The third heavy-hole miniband of a Ge/SiGe superlattice with six layers in 16.3 nm

At zero in-plane momentum, a heavy hole's envelope u(z) has H = −(d/dz) p (d/dz) + V, with p = (38.1/m) meV nm² for a relative mass m. These model layers repeat without end:

layer | material | d (nm) | V (meV) | m
1 | Si0.3Ge0.7 | 0.8 | 210 | 0.22
2 | Ge | 4 | 0 | 0.2
3 | Si0.3Ge0.7 | 1 | 210 | 0.22
4 | Ge | 4 | 0 | 0.2
5 | Si0.3Ge0.7 | 1.5 | 210 | 0.22
6 | Ge | 5 | 0 | 0.2

Enclose miniband 3 for all Bloch vectors, in meV.

All bounds are rounded outwards (lower ones down, upper ones up). Widths, gaps and percentages come from the printed bounds.

A free (Neumann) cut lets u jump, so it can only lower the levels. A hard (Dirichlet) one forces u = 0, and can only raise them. Neither leaves any dependence on the Bloch vector. Cutting all six interfaces leaves boxes with levels V + p(jπ/d)², from j = 0 if free and j = 1 if hard. Here p ≈ 173.2, 190.5, 173.2, 190.5, 173.2, 190.5 and pπ²/d² ≈ 2671, 118, 1709, 118, 760, 75.2. Rounded outwards, the free levels start 0, 0, 0, 75 and the hard ones 76, 118, 118, 301.

Cutting through the middles of layers 1, 3 and 5 leaves three wells.

between layers | lowest free levels ≥ | lowest hard levels ≤
1 and 3 | 29.5, 144.5 | 77.9, 312.0
3 and 5 | 35.0, 150.4 | 70.2, 280.4
5 and 1 | 25.2, 111.6 | 50.7, 202.7

Sorted, these put miniband 3 in [35.0, 77.9] and miniband 4 above 111.6, which proves a gap between them.

Each level is certified by a count. A layer's solution with end values u and w gives ⟨H − E⟩ = a(u² + w²) − 2buw, where q = √(|E − V|/p), a = pq cot qd and b = pq/sin qd (hyperbolic if E < V). Adding these forms gives an exact Schur complement, a cyclic matrix in which neighbouring interfaces couple by −b (the last by +b if u is antiperiodic). So the levels below E number Σ ⌊qd/π⌋, over layers with E > V, plus that matrix's negative pivots (Wittrick–Williams).

By Floquet theory the bottom of miniband 3 is the third periodic level. At E = 58.4, with p and q unrounded in the later columns:

layer | E − V | q | qd | a | b
1 | −151.6 | 0.9356 | 0.748 | 255.47 | 197.51
2 | 58.4 | 0.5537 | 2.215 | −79.18 | 131.89
3 | −151.6 | 0.9356 | 0.936 | 220.99 | 150.28
4 | 58.4 | 0.5537 | 2.215 | −79.18 | 131.89
5 | −151.6 | 0.9356 | 1.403 | 182.86 | 84.76
6 | 58.4 | 0.5537 | 2.768 | −269.39 | 289.30

From the interface before layer 1, the diagonal is −13.92, 176.29, 141.81, 141.81, 103.68, −86.53 and the corner entry −289.30. These rounded entries have pivots −13.9, 2979, 136, −24.3, 820, 2.2, of the same signs as the exact ones, so the count is 0 + 2 = 2 and the bottom is above 58.4.

The top of miniband 3 is the third antiperiodic level. At E = 66.9:

layer | E − V | q | qd | a | b
1 | −143.1 | 0.9090 | 0.727 | 253.356 | 198.512
2 | 66.9 | 0.5926 | 2.370 | −116.150 | 161.973
3 | −143.1 | 0.9090 | 0.909 | 218.445 | 151.446
4 | 66.9 | 0.5926 | 2.370 | −116.150 | 161.973
5 | −143.1 | 0.9090 | 1.364 | 179.461 | 86.162
6 | 66.9 | 0.5926 | 2.963 | −625.477 | 635.583

From the interface before layer 1, the diagonal is −372.121, 137.206, 102.295, 102.295, 63.311, −446.016 and the corner entry 635.583. These rounded entries have pivots −372, 243, −5.6, 4181, 57.0, −3.3, of the same signs as the exact ones, so the count is 0 + 3 = 3 and the top is below 66.9.

Bisecting on the same count gives the levels for each choice of cut:

cut at | bottom ≥ | top ≤ | excess over the last row's width | time
every interface | 0 | 118 | 1300% | –
every barrier | 35.0 | 77.9 | 409% | 0.2 s
middle of layer 1 only | 54.5 | 71.0 | 96% | 36 ms on average
middle of layer 2 only | 56.3 | 126.7 | 735% | –
middle of layer 3 only | 48.4 | 67.0 | 121% | –
middle of layer 4 only | 52.2 | 129.5 | 817% | –
middle of layer 5 only | 58.00 | 67.70 | 15% | –
middle of layer 6 only | 47.7 | 129.4 | 869% | –
no cut | 58.46 | 66.89 | – | 31 ms

The free cut in layer 3 loses about 10 at the bottom. Adding γu² just after it and subtracting γu² just before it changes nothing in the uncut crystal, but makes the bound 58.25 at γ = −740, 58.46 at γ = −1500 and 58.39 at γ = −3000 meV nm. These γ are chosen from the uncut crystal's edge state, as about half, once and twice its p(du/dz)/u ≈ −1478 there.

With no cut, the bottom is also at most 58.47 and the top at least 66.88, so the width lies in [8.41, 8.43]. Miniband 2 ends in [47.72, 47.73], so the gap below lies in [10.73, 10.75]. Miniband 4 starts in [129.43, 129.44], so the gap above lies in [62.54, 62.56].